Weighted clusters for a Kitaev-type model in a field on a three-coordinated trigonal net, K = (1, 1), h = 0.2

Spins 1/2 with Pauli matrices σ = (X, Y, Z) sit on an infinite three-coordinated trigonal net. Its 3D cell has six sites (A1 to A6), and A6(0,1,−1) is A6 shifted by (0,1,−1) cells. Each cell's nine bonds form two symmetry classes:
class 1, K₁ = 1: x-bond A1–A2; y-bond A3–A5; z-bond A4–A6 (making dimers)
class 2, K₂ = 1: x-bonds A3–A4, A5–A6(0,1,−1); y-bonds A1–A4(1,0,0), A2–A6(0,1,0); z-bonds A1–A3, A2–A5(1,0,1) (making chains)
H = Σ K σᵞᵢσᵞⱼ − h Σ (Xᵢ + Yᵢ + Zᵢ) counts each bond once, with h = 0.2. Here γ is the bond's own axis. Bound the ground-state energy per site, e.

Bounds are rounded outwards (lower ones down, upper ones up), and the levels in the term-by-term sum down. Gaps and percentages come from the printed numbers.

Let k₁, k₂ be the means of ⟨σᵞσᵞ⟩ over each class and m that of ⟨X + Y + Z⟩ over the sites. Then e = 0.5 k₁ + k₂ − 0.2 m. A symmetry that permutes the bonds' axes permutes X, Y and Z with them, by a rotation that includes time reversal if the permutation is odd. One bond is diagonal in Bell states, with levels −1, −1, 1, 1. X + Y + Z is ±√3. Term by term, e ≥ −(3/2) × 1 − 0.3465 = −1.8465.

Any state bounds e from above. These repeat a unit along the given cell vectors, perhaps with commuting or disjoint gates on top, so that interval arithmetic can evaluate them on the infinite lattice.
optimized unit | repeated by | e ≤
six unentangled spins | (1,0,0) (0,1,0) (0,0,1) | −0.53 + 10⁻⁶
six spins with 9 commuting gates exp(−iθSᶻSᶻ), one a bond, in local axes | (1,0,0) (0,1,0) (0,0,1) | −0.7380
one 12-site cluster | (1,0,−1) (1,−1,1) (0,1,0) | −0.7333
one 12-site cluster joined by three 4-site gates | (1,0,1) (1,−1,0) (0,1,−1) | −0.7659

For Anderson's cluster bound, spread one cell's total couplings, 3 for k₁, 6 for k₂ and −1.2 for m, over the matching terms in a cluster, to make an operator W. Averaged over its symmetry copies, ⟨W⟩ = 6e in the ground state, so e ≥ λ/6 for its lowest eigenvalue λ. The weights can be tuned, and other terms added with weights that cancel over equivalent places, since neither changes that average. These are four of 26 clusters tried with tuned weights, each the best trade-off of bound and simplicity in its size range, except III, picked as a weaker contrast:
I, a class-1 bond with its four neighbours: A1, A2, A3, A4(1,0,0), A6(0,1,0), A5(1,0,1)
II, A1 with its three neighbours and four further sites: A1, A2, A3, A4(1,0,0), A4, A3(1,0,0), A5, A6(1,0,0)
III, an octagon: A1, A2, A6(0,1,0), A5(0,0,1), A2(−1,0,0), A1(−1,0,0), A4, A3
IV, A1 with its three neighbours and six further sites: A1, A2, A3, A4(1,0,0), A4, A3(1,0,0), A5, A6(1,0,0), A6(0,1,0), A5(1,0,1)

The table has certified lower bounds on e, with the number of free weights in brackets. The gap is from a row's best bound to the best trial state's energy, relative to that energy's magnitude, 0.7659.
cluster | sites | bonds by class | equal weights | tuned weights | added one- and two-site terms | added three-site terms | gap | seconds
I | 6 | 1+4 | −1.0016 | −0.9649 (1) | −0.8846 (7) | none free | 15% | 0.3
II | 8 | 3+4 | −0.9967 | −0.9412 (6) | −0.8684 (82) | not run | 13% | 5
III | 8 | 2+6 | −1.0213 | −1.0143 (2) | −0.9965 (19) | −0.9956 (31) | 30% | 2
IV | 10 | 3+6 | −0.9791 | −0.9205 (8) | not run | not run | 20% | 5
On II, tuned weights close 24% of the gap from −0.9967 and added one- and two-site terms 32%. The 6 sites of I beat the 8 of III by 0.111.

Number the sites of IV from 1 to 10. Each row's terms share its weight evenly.
for | terms | equal weight | mean in a ground state of that W | tuned weight
k₁ | 1–2 | 1 | −0.449 | 1.712
k₁ | 3–7, 4–8 | 2 | −0.619 | 1.288
k₂ | 1–3, 1–4 | 2 | −0.449 | 3.42
k₂ | 2–9, 2–10 | 2 | −0.619 | 1.294
k₂ | 3–5, 4–6 | 2 | −0.619 | 1.286
m | 1 | −0.12 | 1.043 | −0.195
m | 2 | −0.12 | −0.863 | −0.187
m | 3, 4 | −0.24 | −0.863 | −0.373
m | 5, 6 | −0.24 | 1.391 | −0.148
m | 7, 8 | −0.24 | 1.391 | −0.148
m | 9, 10 | −0.24 | 1.391 | −0.149
Equal weights let m be −0.863 on site 3 but 1.391 on the equivalent site 9. Tuning gives these two terms the weights −0.19 and −0.075, and both means become 0.597 in a mixture of the tuned W's lowest states. With these rounded weights, interval Cholesky factorization proves W ≥ −5.5230, so e ≥ −0.9205.

The best lower bound is the table's entry for II with added one- and two-site terms, whose certificate isn't printed. So −0.8684 ≤ e ≤ −0.7659, which is 0.2359 to 0.3384 below the unentangled state's −0.53. Diagonalizing 12 sites with periods (1,0,1) (1,−1,0) (0,1,−1) gives an uncertified −0.8565.
uncertified mean | optimum of cluster II | best trial state | difference × coefficient in e
k₁ | −0.6055 | −0.5285 | 0.0385
k₂ | −0.5300 | −0.4622 | 0.0678
m | 0.1780 | 0.1974 | −0.0039
The last column adds up to 0.1024, which differs from cluster II's gap of 0.1025 owing to rounding.

Retuning cluster II, without added terms, at other values of h gives these bounds, beside its uncertified means:
h | e ≥ | k₁ | k₂ | m
0 | −0.8505 | −0.62 | −0.54 | 0.02
0.4 | −1.0789 | −0.50 | −0.51 | 0.79
0.6 | −1.2545 | −0.43 | −0.46 | 0.96
1 | −1.6988 | −0.27 | −0.32 | 1.25
Used as a trial state at another h, the original ground state has energy e + (−m)(h − 0.2), which can't be below that row's bound. Since e ≤ −0.7659, h = 1 gives m ≤ (−1.6988 + 0.7659)/(−0.8) ≤ 1.167 and h = 0 gives m ≥ (−0.8505 + 0.7659)/0.2 ≥ −0.423.